Inner projections for two particles on a 3-sphere, with softened dipolar repulsion

Two spin-½ fermions on the surface of a 3-sphere in ℝ⁴ have H = −½(∇₁² + ∇₂²) + V, with V = 10/(1 + r³) along the chord r, for unit radius. E is the second level of symmetry ³Dᵉ, whose states are functions of r times x₁y₁ − x₂y₂.

Bounds are rounded outwards (lower ones down, upper ones up). Gaps come from the printed numbers.

Write the state as f(r) times the free state with orbital momenta 0 and 2. On f, H = 4 + K + V, and means ⟨…⟩ have the weight r⁴(4 − r²)^(3/2) on [0, 2]. Here Krᵏ = ¼k(k + 8) rᵏ − k(k + 3) rᵏ⁻², so Kr² = −10 + 5r² and Kr³ = −18r + (33/4)r³. Its levels are 0, 5, 12, 21, … ⟨Krᵏ⟩ = 0 and ⟨r⟩ = μ = (4096/945)/π ≈ 1.379680 give ⟨r²⟩ = 2, ⟨r³⟩ = (24/11)μ, ⟨r⁴⟩ = 14/3, ⟨r⁵⟩ = (768/143)μ, ⟨r⁶⟩ = 12, ⟨r⁷⟩ = (2048/143)μ, ⟨r⁸⟩ = 33 and ⟨r⁹⟩ = (98304/2431)μ.

Schwarz's inequality gives V ≥ |g⟩⟨g|/⟨g²/V⟩ for any g. Choosing g = (K − ε)f makes this weaker repulsion solvable: it lifts as many of K's levels above ε as the quadratic form G = ⟨fg⟩ + ⟨g²/V⟩ has negative directions. Try f = 1 − (1/2)r², with Kf = 5 − (5/2)r² and 1/V = (1 + r³)/10:
⟨f²⟩ = ⟨1 − r² + (1/4)r⁴⟩ = 1 − 2 + 7/6 = 1/6
⟨(1 + r³)f²⟩ = ⟨1 − r² + r³ + (1/4)r⁴ − r⁵ + (1/4)r⁷⟩ = 1/6 + (56/143)μ.
So G ≈ 0.070696(ε − 5)² − 0.16667(ε − 5), negative from 5.000 to 7.358. Hence E − 4 ≥ 7.357.

At ε = 8.576, one of two levels must be lifted:
f = 1 + 1.24r² − 1.09r³
g = −20.976 + 19.62r − 4.43424r² + 0.35534r³
⟨fg⟩ ≈ −2.695355
⟨g²/V⟩ ≈ 2.695148.
G ≈ −0.000207 < 0, so E − 4 ≥ 8.576. Bazley's projection on 2, 3, 4, 8 and 16 of K's eigenfunctions gives 8.124, 8.575, 8.58741, 8.5877857 and 8.587792113.

Building f from the first n of 1, r², r³, …, with Rayleigh–Ritz in the same, encloses E − 4. Gaps are relative to V's shift of this level, about 3.59.
n | lower | upper | gap | time
3 | 8.576 | 8.592 | 0.45% | 10 ms
4 | 8.5848 | 8.5883 | 0.097% | 20 ms
6 | 8.587768 | 8.587794 | 0.00072% | 30 ms
8 | 8.58779182 | 8.58779213 | 8.6×10⁻⁶% | 40 ms
12 | 8.5877921131 | 8.5877921143 | 3.3×10⁻⁸% | 80 ms
So 12.5877921131 ≤ E ≤ 12.5877921143.